Quantum free energy of a tilted sextic well at T = 2

With ħ and Boltzmann's constant 1, H = p²/2 + V on the whole line, and V = (1/4)x⁶ − 2x² + (1/4)x. Bound F = −T ln Z, where Z = tr e^(−H/T).

Bounds are rounded outwards (lower ones down, upper ones up), and the gaps between them come from the printed numbers, unless stated otherwise.

Take a Gaussian state centred at −1/12 with variances 7/12 in x and 2 in p. By Wick, ⟨x⁶⟩ ≈ 3.0842 and ⟨x²⟩ ≈ 0.59028, so ⟨H⟩ ≈ 1.00000 + 0.77105 − 1.18056 − 0.02083 ≈ 0.5697. The variances' product is (n + ½)² = 7/6, and that Bose occupation n gives the entropy S = (n + 1)ln(n + 1) − n ln n ≈ 1.0388. Any state has ⟨H⟩ − TS ≥ F (Gibbs–Bogoliubov), so F ≤ −1.5079.

Oscillator states |n⟩ of frequency 7/4 have ⟨H⟩ ≈ 0.116618n³ + 0.174927n² − 0.0346210n − 0.0464650, whose lowest values are −0.046, 0.210, 1.517, 4.573, 10.077. By Peierls's inequality their Boltzmann factors sum to at most Z, so all those with n ≤ 39 together give F ≤ −1.8327.

From below, V = (25/48)x² + (1/4)x − 1331/432 + P with P = ((1/4)x² + 11/12)(x² − 11/6)² ≥ 0. Dropping P lowers every level, and leaves a harmonic well with floor −3.11102 at −6/25 and ω² = 25/24. The floor plus T ln(2 sinh(ω/2T)), about −3.11102 − 1.32382, gives F ≥ −4.4349.

Golden–Thompson, tr e^(A+B) ≤ tr e^A e^B, puts F above its classical value: Z ≤ √(T/2π) ∫e^(−V/T). The first factor is 0.5642, and interval arithmetic puts the integral at most 6.4681, so F ≥ −2.5891. Keeping ω²x²/2 with the kinetic energy, for ω = 4/3, Mehler's kernel gives Z ≤ √(ω/(2π sinh(ω/T))) ∫exp((κx² − V)/T) with κ = ω²/2 − Tω tanh(ω/2T) ≈ 0.03152. The first factor is 0.54397, and with κ unrounded the integral is at most 6.593, so F ≥ −2.5543.

Jensen's inequality for paths about their centroid (Feynman–Hibbs) smears V with variance 1/(12T) = 1/24 into (1/4)x⁶ + (5/32)x⁴ − (507/256)x² + (1/4)x − 1531/18432. The same formula then bounds Z from below, with an integral of at least 5.7246, so F ≤ −2.3448. Binding paths to their centroid with frequency ω = 3 (Feynman–Kleinert) cuts the variance to v = (T/ω²)(u coth u − 1) ≈ 0.040183, where u = ω/2T, and adds T ln(sinh u/u) − ω²v/2 ≈ 0.00328. The potential is then about 0.25x⁶ + 0.1507x⁴ − 1.982x² + 0.25x − 0.07684. Unrounded, it gives an integral of at least 5.739, so F ≤ −2.3498.

Another split, picked for its gap in a larger basis, is V = (115/16)x² + (1/4)x − 343/16 + P with P = ((1/4)x² + 7/4)(x² − 7/2)². Now keep P, and let Π project on the harmonic well's lowest states. The levels of ΠHΠ bound F from above. Replacing P by the smaller PΠ(ΠPΠ)⁻¹ΠP (Bazley–Fox) bounds it from below, and changes only finitely many harmonic levels, so the rest sum exactly. Gaps are relative to the estimated mean energy above V's minimum, Δ ≈ 2.59.
states | F ≥ | F ≤ | gap/Δ | time
2 | −12.401 | −0.115 | 474% | <0.01 s
4 | −5.809 | −1.364 | 172% | <0.01 s
6 | −2.711 | −2.089 | 24% | <0.01 s
8 | −2.376 | −2.333 | 1.7% | <0.01 s
12 | −2.3615 | −2.3588 | 0.10% | <0.01 s
16 | −2.36092 | −2.36078 | 0.0054% | <0.01 s
24 | −2.3608941 | −2.3608936 | 1.9×10⁻⁵% | 0.01 s
With 8 states the first levels lie in [−0.81, −0.79], [−0.199, −0.190], [1.61, 1.71], [3.65, 3.71], [5.86, 6.82]. With the first split, 12 states would leave an unrounded gap of 7.5% of Δ. That split's harmonic bound beats the first row's lower bound.

These are the bounds on F over a range of temperatures, with each simple method's parameters chosen anew.
T | harmonic: F ≥ | classical: F ≥ | Mehler: F ≥ | 24 states | Gaussian: F ≤ | Peierls: F ≤ | Hibbs: F ≤ | Kleinert: F ≤
8 | −17.265 | −12.841 | −12.813 | [−12.745, −12.742] | −11.052 | −11.869 | −12.742 | −12.742
4 | −8.154 | −5.407 | −5.374 | [−5.265, −5.264] | −4.119 | −4.642 | −5.260 | −5.261
2 | −4.435 | −2.590 | −2.555 | [−2.361, −2.360] | −1.507 | −1.832 | −2.344 | −2.349
1 | −2.969 | −1.699 | −1.667 | [−1.301, −1.300] | −0.679 | −0.796 | −1.234 | −1.263
1/2 | −2.440 | −1.616 | −1.577 | [−0.936, −0.935] | −0.638 | −0.639 | −0.714 | −0.847